Sums of squares for the gap of a 5-state chain with a matrix-product ground state

On an infinite chain with the states |0⟩, |1⟩, |2⟩, |3⟩, |4⟩, Ω has amplitudes ⋯A(s₁)A(s₂)⋯, where
A(0) = [[0,0,1], [1,0,0], [0,−1,0]]
A(1) = [[0,0,1], [−2,0,0], [0,2,0]]
A(2) = [[0,0,1], [2,0,0], [0,1,0]]
A(3) = [[2,0,0], [0,−1,0], [0,0,1]]
A(4) = [[0,2,0], [0,0,−1], [2,0,0]]
In H = Σhᵢ, each h projects 2 adjacent sites on the kernel of their density matrix in Ω. Bound the bulk gap Δ.

All bounds are rounded outwards (lower ones down, upper ones up). The percentage width comes from the printed bounds.

The entries of A(s₁)A(s₂) give the 2-site states that occur in Ω:
(1,1): 2|04⟩ + 2|14⟩ + 2|24⟩ + 4|33⟩ + 2|40⟩ − 4|41⟩ + 4|42⟩
(1,2): −|00⟩ + 2|01⟩ + |02⟩ − |10⟩ + 2|11⟩ + |12⟩ − |20⟩ + 2|21⟩ + |22⟩ + 4|34⟩ − 2|43⟩
(1,3): |03⟩ + |13⟩ + |23⟩ + 2|30⟩ + 2|31⟩ + 2|32⟩ − 2|44⟩
(2,1): 2|03⟩ − 4|13⟩ + 4|23⟩ − |30⟩ + 2|31⟩ − 2|32⟩ − 2|44⟩
(2,2): 2|04⟩ − 4|14⟩ + 4|24⟩ + |33⟩ + |40⟩ − 2|41⟩ − |42⟩
(2,3): |00⟩ + |01⟩ + |02⟩ − 2|10⟩ − 2|11⟩ − 2|12⟩ + 2|20⟩ + 2|21⟩ + 2|22⟩ + |34⟩ − |43⟩
(3,1): −|00⟩ + 2|01⟩ − 2|02⟩ + 2|10⟩ − 4|11⟩ + 4|12⟩ + |20⟩ − 2|21⟩ + 2|22⟩ + 2|34⟩ + 4|43⟩
(3,2): |03⟩ − 2|13⟩ − |23⟩ − |30⟩ + 2|31⟩ + |32⟩ + 4|44⟩
(3,3): |04⟩ − 2|14⟩ − |24⟩ + |33⟩ + 2|40⟩ + 2|41⟩ + 2|42⟩
They span 9 of 25 dimensions. Products of length 2 span all 3×3 matrices and 3 sites have exactly 9 zero-energy states. So on any longer stretch those differ only by their end indices, and Ω is the infinite chain's only one. The range of h, split into the parts P that it does not mix, is the orthogonal complement, spanned by these vectors:
P₁: |00⟩ − |20⟩ + |21⟩ + |43⟩; |12⟩ + |22⟩ − |34⟩ − |43⟩; |00⟩ + |01⟩ + |11⟩ + |20⟩ − |21⟩; |00⟩ + |02⟩ − |20⟩ − |21⟩ + |22⟩; |00⟩ − |01⟩ + |11⟩ + |20⟩ + |34⟩ + |43⟩; |01⟩ + |02⟩ + |11⟩ + |22⟩ − |34⟩ + |43⟩; |00⟩ + |02⟩ − |10⟩ − |11⟩ + |12⟩ − |20⟩ − |22⟩; |01⟩ + |02⟩ + 2|10⟩ − |12⟩
P₂: |13⟩ + |23⟩ − 2|30⟩ + |32⟩; |03⟩ − 2|13⟩ − |23⟩ − 2|31⟩ + 2|32⟩ − |44⟩; |03⟩ + |13⟩ + 2|23⟩ + 2|30⟩ − |31⟩ − |32⟩ + 2|44⟩; 4|03⟩ + |13⟩ − |23⟩ − |31⟩ − |32⟩
P₃: |04⟩ + |14⟩ − |33⟩ + 2|40⟩ − |42⟩; |14⟩ + 2|24⟩ − 2|33⟩ + |40⟩ + |41⟩ + |42⟩; |04⟩ + |14⟩ + |24⟩ + 2|33⟩ − |40⟩ + 2|41⟩ − |42⟩; 3|04⟩ − |24⟩ − 2|40⟩

The transfer map E(X) = ΣA(s)XA(s)ᵀ is [[4,4,3], [9,1,1], [4,6,1]] on X₁₁,X₂₂,X₃₃ and [[−2,−2,1], [−3,−1,−2], [4,2,2]] on X₁₂,X₂₃,X₃₁ (likewise transposed). From (x − 11)(x² + 5x + 10)(x³ + x² − 10x + 2)² = 0 its top eigenvalue is λ = 11, with left eigenvector L = diag(47, 29, 17) and right R = diag(1, 1, 1). The next in modulus is −3.783, so the correlation length is 0.937.

One site has density matrix [[93,−45,88,0,0], [−45,231,−35,0,0], [88,−35,180,0,0], [0,0,0,234,0], [0,0,0,0,285]]/1023. A single mode Σₓe^(ikx)(Oₓ − ⟨O⟩)Ω is orthogonal to Ω, so Δ is at most its energy f/S, where f and S are the Fourier sums over all x of ⟨O₀†HOₓ⟩ and of the connected Cₓ = ⟨O₀†Oₓ⟩. Cₓ and S come from unrounded values. The 9 best distinct bounds from the |s⟩⟨t|, with k the best multiple of π/2 or π/3 for each O:
O | ⟨O⟩ | C₀, C₁, C₂ | f | k | S | Δ ≤
|1⟩⟨0| | −15/341 | 0.0890, −0.00940, −0.00242 | 0.088159 + 0.0078401 cos k | 2π/3 | 0.10504 | 0.802
|1⟩⟨2| | −35/1023 | 0.175, −0.0152, −0.000460 | 0.1612 + 0.002099 cos k | π | 0.1997 | 0.797
|1⟩⟨3| | 0 | 78/341, −0.0183, −0.00428 | 0.2158 − 0.008306 cos k | π | 0.2572 | 0.872
|1⟩⟨4| | 0 | 95/341, −0.0188, 0.00506 | 0.27933 + 0.0031623 cos k | π | 0.33189 | 0.833
|3⟩⟨0| | 0 | 1/11, 19/11253, 46/3993 | 0.1038 + 0.01601 cos k | π | 0.1173 | 0.749
|4⟩⟨0| | 0 | 1/11, 0.0249, 0.00583 | 0.0756 + 0.00892 cos k | 0 | 0.156 | 0.542
|4⟩⟨1| | 0 | 7/31, −0.0188, 0.00506 | 0.1957 + 0.01518 cos k | π | 0.2791 | 0.647
|4⟩⟨2| | 0 | 60/341, 0.0201, −0.00864 | 0.143 + 0.0174 cos k | π/2 | 0.192 | 0.745
|4⟩⟨3| | 0 | 78/341, −0.0239, 0.0144 | 0.1707 + 0.008142 cos k | π | 0.3143 | 0.518
Optimizing a plane wave of one tensor B that replaces the A's on 1, 2, 3 sites (36, 180, 900 parameters, 5 s) gives Δ ≤ 0.151, 0.137, 0.136 at k = π.

Lower bounds. Let εₘ be the least nonzero level of m consecutive terms with open ends. Terms more than 1 apart commute, so their products are ≥ 0, and ‖h‖ ≤ 1. Squaring the block and adding its translates, as Knabe did, then gives Δ ≥ (mεₘ − 1)/(m − 1), which no length below makes positive. More flexibly, a semidefinite program makes Σᵢⱼhᵢhⱼ/(m − |i − j|) − γΣhᵢ/m + Y⊗1 − 1⊗Y ≥ 0 on the block, where Y acts on the excited states of m − 1 terms, within each class of strings that they connect. Over all translates Y cancels and only distant products are missing, so H² ≥ γH and Δ ≥ γ.
m | largest matrix | εₘ ≥ | unknowns in Y | γ | seconds
2 | 47 | 0.0663 | 56 | fails (≈ −0.37) | 0.06
3 | 219 | 0.1156 | 2322 | 0.113 | 6

What mattered at m = 3. Each version of that inequality is limited by a worst block state (uncertified), whose products at distance 0, 1, … add up to about the best γ, in units of its energy. With Y = 0 it has 11, 52, 37% of its energy on successive terms, whereas Y forces equal shares.
version | % of its energy in the leading parts of h | products by distance | γ
Y = 0 | P₁: 40, P₃: 35, P₂: 25 | 1.000, −1.337, 0.045 | none
no products beyond distance 1 | P₁: 48, P₃: 30, P₂: 22 | 1.000, −1.104 | none
full | P₁: 51, P₂: 26, P₃: 23 | 1.000, −0.940, 0.054 | 0.113
The best trial state puts 53, 27, 20% of its energy in P₁, P₂, P₃.

So 0.113 ≤ Δ ≤ 0.136, a width of 17% of the upper bound. A ring of 6 sites has gap 0.134 (uncertified).